Bound states of a waveguide junction with three leads

· · · ← A · ↑ ·
· · · · B C D ·
· · · E F G H I
· J K L · M · ·
← N · O P Q · ·
· · · R · · · ·

The lettered columns are 2, 3, 2, 2, 2, 3 and 3 wide, and the rows, from the top, 3, 3, 2, 2, 2 and 3 high. Each arrow continues its row or column to infinity. With hard walls, bound the eigenvalues λₙ of −∇² below the continuum.

Bounds are rounded outwards (lower ones down, upper ones up). Gaps and binding energies come from the printed numbers.

The leads are 2 and 3 wide, so the continuum's edge is π²/9 = 1.096623. Hersch's method gives each shared border its own number p, and adds p∫ψ² over that border to the energy on one side and −p∫ψ² on the other, which changes nothing in total. Each piece then separates into intervals with these Robin coefficients at their ends (∞ at walls), and λ₁ is at least the lowest piece's level. The table gives each interval's two coefficients and its ground state, with rounded constants and coordinates measured within the piece, and adds up the exact levels, each rounded down.

piece | x ends: ground state | y ends: ground state | level ≥
A | (0.78, ∞): sin(1.09(2−x)) | (−0.85, ∞): sinh(0.839(3−y)) | 1.198 − 0.704 = 0.494
B | (∞, −0.24): sin(0.593x) | (−0.02, 0.85): sin(0.369(3−y) + 0.41) | 0.351 + 0.136 = 0.487
C | (0.24, −0.02): cos(0.302x − 0.67) | (0.2, ∞): sin(0.627(3−y)) | 0.091 + 0.392 = 0.483
D | (0.02, ∞): sin(0.536(3−x)) | (0.13, 0.78): sin(0.445(3−y) + 0.52) | 0.287 + 0.198 = 0.485
E | (∞, −0.95): sinh(0.899x) | (0.99, ∞): sin(1.14(2−y)) | −0.809 + 1.305 = 0.496
F | (0.95, −0.46): sinh(0.382x + 0.43) | (∞, 0.02): sin(0.798y) | −0.147 + 0.636 = 0.489
G | (0.46, 0.26): cos(0.561x − 0.69) | (1.4, −0.2): sin(0.417y + 0.29) | 0.314 + 0.173 = 0.487
H | (−0.26, 1.4): sin(0.0864(3−x) + 0.062) | (∞, −0.13): sin(0.693y) | 0.007 + 0.479 = 0.486
I | (−1.4, ∞): sinh(1.40(3−x)) | (∞, ∞): sin(πy/2) | −1.959 + 2.467 = 0.508
J | (∞, −0.96): sinh(0.911x) | (1.03, ∞): sin(1.15(2−y)) | −0.831 + 1.323 = 0.492
K | (0.96, −1.4): cosh(1.40x + 0.84) | (∞, ∞): sin(πy/2) | −1.961 + 2.467 = 0.506
L | (1.4, ∞): sin(1.21(2−x)) | (0.94, −0.99): cosh(0.991y + 1.8) | 1.473 − 0.983 = 0.490
M | (∞, ∞): sin(πx/2) | (1.01, −1.4): cosh(1.40y + 0.91) | 2.467 − 1.965 = 0.502
N | (1.41, ∞): sin(1.22(2−x)) | (∞, −1.03): sinh(0.992y) | 1.476 − 0.984 = 0.492
O | (∞, 1.13): sin(1.17x) | (1.4, −0.94): sinh(0.931y + 0.80) | 1.367 − 0.867 = 0.500
P | (−1.13, −1.31): cosh(1.40x − 1.1) | (∞, ∞): sin(πy/2) | −1.967 + 2.467 = 0.500
Q | (1.31, ∞): sin(1.20(2−x)) | (∞, −1.01): sinh(0.969y) | 1.439 − 0.939 = 0.500
R | (∞, ∞): sin(πx/2) | (∞, −1.4): sinh(1.40y) | 2.467 − 1.959 = 0.508

The lead at N, with p = −1.41, has π²/4 − 1.41² ≥ 0.479 and the leads at A and D, with p = −0.78, have π²/9 − 0.78² ≥ 0.488. So λ₁ ≥ 0.479.

Cutting off a lead 1.5 widths down with a Robin wall of coefficient κ leaves a tail that costs at least its threshold minus κ². So λₙ is at least the smaller of that and the cut region's n-th level, which finite elements bound by Lehmann–Goerisch. The same functions, with tails that decay at the rate κ, give upper bounds. Binding is the edge minus the upper bound.

n | widest lead's κ | lower | upper | binding/edge | gap/binding
1 | 0.7568 | 0.523671 | 0.523675 | 52.2% | 0.00070%
2 | 0.2642 | 1.02674 | 1.02677 | 6.37% | 0.043%

Neumann cuts at the arrows' tails (Robin ones in narrower leads) leave level 3 at or above 1.321, so exactly two levels lie below the edge. The maps give the trial probabilities in percent (uncertified), with the sign of ψ, or ± where both signs matter.

n = 1, with 1% in the leads:
 ·  ·  · <1  ·  ·  ·
 ·  ·  ·  9 31 27  ·
 ·  · <1  4 17 11 <1
<1 <1 <1  · <1  ·  ·
<1  · <1 <1 <1  ·  ·
 ·  · <1  ·  ·  ·  ·

n = 2, with 18% in the leads:
  ·   ·   ·  −1   ·   ·   ·
  ·   ·   · −15  ±9 +35   ·
  ·   ·  <1 −10  −7  +5  <1
 <1  <1  <1   ·  <1   ·   ·
 <1   ·  <1  <1  <1   ·   ·
  ·   ·  <1   ·   ·   ·   ·